Is there a gap in a qubit chain with the move 001 ↔ 100?

Each site of an infinite chain has the states |0⟩, |1⟩, and H = Σhᵢ, where hᵢ acts on 3 consecutive sites as P₁ + P₂, with orthogonal projectors on
P₁: 2|001⟩ − 3|100⟩
P₂: the span of |010⟩, |101⟩, |110⟩
Bound Δ, the infimum of the positive spectrum over all finite defects and domain walls between zero-energy states.

All bounds are rounded outwards (lower ones down, upper ones up). The percentage width comes from the printed bounds, as does the percentage after “at least”, which is rounded down.

The moves conserve the count N(1). Up to period 3, the repeating patterns on which no term acts are 0 and 1.

Upper bounds. H maps a finite defect in such patterns only to other shapes and positions of it, and any positive level among these is at least Δ (z is the Bloch phase per step, tried at ±1). A search of hundreds of defects for low levels gave these examples:
- …000 1 000… only hops, in steps of 2. On it 13H = 26 − 6z − 6z⁻¹. At z = 1 this is 14/13.
- …000 111… reaches more than 1000 shapes. Keeping 3, 10, 40, 200, 1000 of them, always adding the narrowest neighbour (widths up to 4, 7, 10, 13, 17), and minimizing ⟨H²⟩/⟨H⟩, which ignores zero modes, gives Δ ≤ 0.257, 0.1958, 0.194829, 0.194813, 0.194813.

On 4 sites, h₁+h₂ splits the strings on which it acts into connected classes:
0001 0100: [[4,−6], [−6,22]]/13, characteristic polynomial 13x² − 26x + 4, eigenvalues (13 − 3√13)/13, (13 + 3√13)/13
0010 1000: [[17,−6], [−6,9]]/13, characteristic polynomial 13x² − 26x + 9, eigenvalues (13 − 2√13)/13, (13 + 2√13)/13
0011 1001 1100: [[4,−6,0], [−6,13,−6], [0,−6,22]]/13, characteristic polynomial (x − 1)(169x² − 338x + 16), eigenvalues (13 − 3√17)/13, 1, (13 + 3√17)/13
0101 (and 2 more with this spectrum): 2
0110 (and 2 more with this spectrum): 1

On 5 sites, h₁+h₂+h₃ has these classes:
00001 00100 10000: [[4,−6,0], [−6,26,−6], [0,−6,9]]/13, characteristic polynomial 169x³ − 507x² + 302x − 36, eigenvalues 0.160, 0.593, 2.25
00010 01000: [[17,−6], [−6,22]]/13, eigenvalues 1, 2
00011 01001 01100: [[4,−6,0], [−6,26,−6], [0,−6,22]]/13, characteristic polynomial 169x³ − 676x² + 692x − 104, eigenvalues 0.181, 1.42, 2.40
00101 10001 10100: [[30,−6,0], [−6,13,−6], [0,−6,35]]/13, characteristic polynomial 169x³ − 1014x² + 1823x − 870, eigenvalues 0.753, 2.41, 2.84
00110 10010 11000: [[17,−6,0], [−6,26,−6], [0,−6,22]]/13, eigenvalues 1, 20/13, 32/13
00111 10011 11001 11100: [[4,−6,0,0], [−6,13,−6,0], [0,−6,26,−6], [0,0,−6,22]]/13, characteristic polynomial (x − 1)(169x³ − 676x² + 656x − 32), eigenvalues 0.0515, 1, 1.51, 2.44
01010 (and 2 more with this spectrum): 3
01011 (and 4 more with this spectrum): 2
01110 (and 2 more with this spectrum): 1

A short certificate, checked exactly, is M = 0.06{h₁,h₂} + 0.648{h₂,h₃} + 0.292{h₃,h₄} + 0.39{h₁,h₃} + 0.61{h₂,h₄} + {h₁,h₄} + ΣᵢΣ_P aᵢ(P) Pᵢ ≥ 0, where h = ΣP:
projector | a₁, a₂, a₃, a₄ | 1 − Σa
P₁ | 0.034, 0.14, 0.502, 0.242 | 0.082
P₂ | 0.051, 0.643, 0.223, 0.001 | 0.082
The anticommutators have total weight 1 at each distance up to 3, as in H², and farther terms commute and have products ≥ 0. So the translates of M add up to at most H² − 0.082H, and Δ ≥ 0.082.

Lower bounds. Let εₘ be the least nonzero level of m consecutive terms with open ends. Terms more than 2 apart commute, so their products are ≥ 0, and ‖h‖ ≤ 1. Squaring the block and adding its translates, as Knabe did, then gives Δ ≥ (mεₘ − 2²)/(m − 2), which no length below makes positive. More flexibly, a semidefinite program makes Σᵢⱼhᵢhⱼ/(m − |i − j|) − γΣhᵢ/m + Y⊗1 − 1⊗Y ≥ 0 on the block, where Y acts on the excited states of m − 1 terms, within each class of strings that they connect. Over all translates Y cancels and only distant products are missing, so H² ≥ γH and Δ ≥ γ.
m | largest matrix | εₘ ≥ | in the class of | unknowns in Y | γ | seconds
3 | 4 | 0.0514 | 00111 | 18 | 0.174 | 0.08
4 | 6 | 0.0516 | 001111 | 48 | 0.1861 | 0.1
5 | 10 | 0.0516 | 0011111 | 125 | 0.1932 | 0.3
6 | 15 | 0.0516 | 00111111 | 328 | 0.19427 | 0.6
7 | 21 | 0.0516 | 001111111 | 875 | 0.194717 | 1
8 | 35 | 0.0516 | 0011111111 | 2376 | 0.194780 | 5
9 | 56 | 0.0516 | 00111111111 | – | not run | 0.4

What mattered at m = 7. Each version of that inequality is limited by a worst block state (uncertified), whose products at distance 0, 1, … add up to about the best γ, in units of its energy. With Y = 0 it has 41, 56, 3, <1, ≈0, ≈0, ≈0% of its energy on successive terms, whereas Y forces equal shares.
version | % of its energy in the leading parts of h | products by distance | γ
Y = 0 | P₁: 71, P₂: 29 | 1.000, −1.230, 0.149, ≈0, ≈0, ≈0, ≈0 | none
no products beyond distance 2 | P₁: 66, P₂: 34 | 1.000, −0.812, −0.013 | 0.175
full | P₁: 67, P₂: 33 | 1.000, −0.804, −0.019, 0.011, 0.005, 0.001, 0.0003 | 0.194717

So 0.194780 ≤ Δ ≤ 0.194813, a width of 0.017% of the upper bound. The level ε₉ ≤ 0.0517, with 41, 55, 4, <1, ≈0, ≈0, ≈0, ≈0, ≈0% of its energy on successive terms, lies at least 73% below Δ: the ends put it inside the bulk gap.